Onsager's bound for 37 line charges in a round harmonic trap

37 classical line charges (or point vortices) move in a plane, each of charge q = 1. A pair at distance r has the energy −qq′ ln r, and the trap gives each particle ρ²/2, where ρ is its distance from the centre. Enclose the lowest energy E₀.

Bounds are rounded outwards (lower ones down, upper ones up). Gaps come from the printed bounds.

Onsager's idea is to smear each charge over a disc of radius a. By Newton's theorem that can only lower the repulsions, and it adds the self-energy q²(1/8 − ½ ln a). The result is a charged fluid, whose energy is convex in its density, so it can't lie below the fluid's equilibrium.

The fluid. A layer that encloses the charge y balances at ρ² = y, and adds (y/2)(1 − ln y) per unit charge, whose integral is y²(3/8 − ¼ ln y). Here y runs from 0 to 37, so ρ runs from 0 to 6.0828 and the energy is −722.462.

Smearing also raises a particle's trap energy by (1/4)qa². The two costs are least at a² = q, when the disc has the fluid's density, and then total q²(3/8 − ½ ln a). So a = 1, and with the unrounded a each particle costs 0.375. Subtracting 13.875 gives E₀ ≥ −736.337.

The best of 300 numerical descents gives −736.337 ≤ E₀ ≤ −736.171. Its particles lie at these ρ:
fluid | crystal | 2a | median distance to the nearest particle
0.00–6.08 | 1 at 0.00, 6 at 1.88, 12 at 3.42–3.65, 18 at 5.21–5.26 | 2.00 | 1.78

Overlapping discs account for 11.8% of the gap (uncertified, from unrounded values): 66 pairs within 2.00, the closest at 1.77. The rest is the smeared crystal's energy above the fluid's. Relative to Σq² = 37, the gap is 0.45%. Other shapes, each at its best size, do no better:
smearing | lower bound | gap
hollow rings | −738.13 | 5.3%
Gaussian clouds | −737.051 | 2.4%